Lehmann's bounds on two ¹Σ⁺ levels of CB⁹⁺ at R = 0.6 bohr

Two electrons move in the continuum around fixed nuclei: C and B are a distance R apart, where R = 0.6. In atomic units Ĥ = h₁ + h₂ + 1/r₁₂, with h = −∇²/2 − 6/r_C − 5/r_B. Energies omit the nuclear repulsion, 30/0.6 = 50. The point group is C∞v, of whose rotations about the z axis only multiples of 45° are used to sort the states. In the sector ¹Σ⁺ (totally symmetric), the levels are E₀ ≤ E₁ ≤ …, with each multiplet counted once. Enclose the lowest few together.

Energy bounds are rounded outwards (lower ones and ρ down, upper ones up), and certified gaps are rounded up. The height above E₀ and its percentage come from the printed bounds.

The states of h below −5.3 are counted by the eigenvalues above 1 of its Birman–Schwinger kernel. Expanding that in 1300 Sturmians, with a bound on the rest, shows that eigenvalue number 14 is at most 0.951, so there are only 13: 5×σ + 3×π + δ. Gaussian orbitals |i⟩ approximate those, and 3×σ + 2×π more, marked °, allow for correlation. Bounds on their residuals prove h ≥ Σ eᵢ|i⟩⟨i| − 5.3(1 − P), where P projects on all 20. These are the main ones used below, with their radius about the centre of charge, their mean inverse distance from each kind of centre (which shows where they sit) and their e:

orbital | √⟨r²⟩ | ⟨1/r_C⟩ | ⟨1/r_B⟩ | e
1σ | 0.365 | 5.27 | 2.35 | −27.135
2σ | 0.452 | 2.71 | 4.68 | −20.682
3σ | 0.940 | 1.61 | 1.23 | −9.440
4σ | 0.82 | 1.70 | 1.74 | −8.036
5σ | 1.1 | 1.19 | 1.41 | −7.536
6σ° | 0.87 | 2.82 | 1.98 | −4.098

Without repulsion a configuration has its bare energy, the sum of its e. A state with an electron outside P is only known to lie above −27.135 − 5.3 = −32.435, a ceiling on every bound from these orbitals. Bazley's projection restores part of the repulsion: by Cauchy–Schwarz, 1/r₁₂ is at least the operator that is (Q r₁₂ Q)⁻¹ on a set Q of configurations and 0 elsewhere, so that replacement lowers every level.

Alone in Q, a configuration is lifted by 1/⟨r₁₂⟩, which is less than its true ⟨1/r₁₂⟩, while the others stay at their bare energies. The lowest few are:

sector | configuration | bare | ⟨r₁₂⟩ | bare + 1/⟨r₁₂⟩ | ⟨1/r₁₂⟩
¹Σ⁺ | (1σ)² | −27.135 − 27.135 = −54.270 | 0.4203 | −51.89 | 3.28
¹Σ⁺ | 1σ 2σ | −27.135 − 20.682 = −47.817 | 0.4808 | −45.74 | 2.96
¹Σ⁺ | (2σ)² | −20.682 − 20.682 = −41.364 | 0.5127 | −39.41 | 2.85
¹Σ⁺ | 1σ 3σ | −27.135 − 9.440 = −36.575 | 0.8960 | −35.46 | 1.53
¹Σ⁺ | 1σ 4σ | −27.135 − 8.036 = −35.171 | 0.8141 | −33.94 | 1.70
¹Σ⁺ | 1σ 5σ | −27.135 − 7.536 = −34.671 | 1.137 | −33.79 | 1.16
¹Σ⁺ | 1σ 6σ° | −27.135 − 4.098 = −31.233 | 0.7767 | −29.95 | 2.33

That projection supplies a ρ ≤ Eₙ. Take the lowest n Ritz functions ψ of K correlated Gaussians, with upper bounds λ and residuals r = (Ĥ − λ)ψ. If their matrix of (Ĥ − x)(Ĥ − ρ) has k negative eigenvalues, then at least k levels lie between x and ρ, so Eₙ₋ₖ > x. That is Lehmann's bound. Even with half its kinetic energy, h is certified to stay above −47. So with T the electrons' kinetic energy and any s > 0, Ĥ + c ≥ (T + s)/2 for c = 94 + s/2. Dividing the product by Ĥ + c gives a weighted bound, in which (ρ + c)μ takes the place of ‖r‖² when x is near λ, for a certified μ ≥ 2⟨r|(T + s)⁻¹|r⟩. For comparison, "one by one" estimates the gap from applying that to single functions from the top down, each taking as its ρ the better of the result for the level above and Bazley's bound on it.

¹Σ⁺ has 8·9/2 (σ⊗σ) + 5·6/2 (π⊗π) + 1·2/2 (δ⊗δ) = 52 configurations. With Q made from the lowest orbitals:

orbitals | size of Q | E₀ ≥ | E₁ ≥ | E₂ ≥
1 | 1 | −51.891 | −47.817 | −41.364
2 | 3 | −51.745 | −45.560 | −39.243
4 | 4 | −51.730 | −45.559 | −39.239
5 | 7 | −51.678 | −45.548 | −39.238
7 | 16 | −51.658 | −45.463 | −39.140
13 | 22 | −51.651 | −45.457 | −39.134
15 | 35 | −51.537 | −45.356 | −39.022
20 | 52 | −51.427 | −45.179 | −38.848

Take n = 2, ρ = −38.85, s = 20 and c = 104. In brackets is each Ritz value's gap to its weighted lower bound, with both rounded outwards:

K | λ₀ | λ₁ | seconds
8 | −50.806 (4.781) | −44.382 (8.527) | 0.4
16 | −51.110 (1.082) | −44.784 (2.781) | 0.8
32 | −51.177 (0.174) | −44.880 (0.476) | 1.6
64 | −51.189 (0.019) | −44.897 (0.058) | 4.3
128 | −51.1904 (0.0016) | −44.8992 (0.0044) | 12
256 | −51.19054 (0.00014) | −44.89940 (0.00038) | 40

At K = 256, the certified gaps compare with the estimates from the matrix's diagonal alone:

level | ‖r‖²/(ρ − λ) | unweighted gap | μ(ρ + c)/(ρ − λ) | weighted gap | one by one
E₀ | 8.28/12.34054 ≈ 0.67 | 0.68 | 2.48×10⁻⁵·65.15/12.34054 ≈ 0.00013 | 0.00014 | 0.00023
E₁ | 9.19/6.04940 ≈ 1.5 | 1.6 | 3.48×10⁻⁵·65.15/6.04940 ≈ 0.00037 | 0.00038 | 0.00037

level | leading configurations (uncertified) | best enclosure | height above E₀
E₀ | (1σ)² 98% | [−51.19068, −51.19054] | —
E₁ | 1σ 2σ 97% | [−44.89978, −44.89940] | [6.29076, 6.29128] (±0.0041%)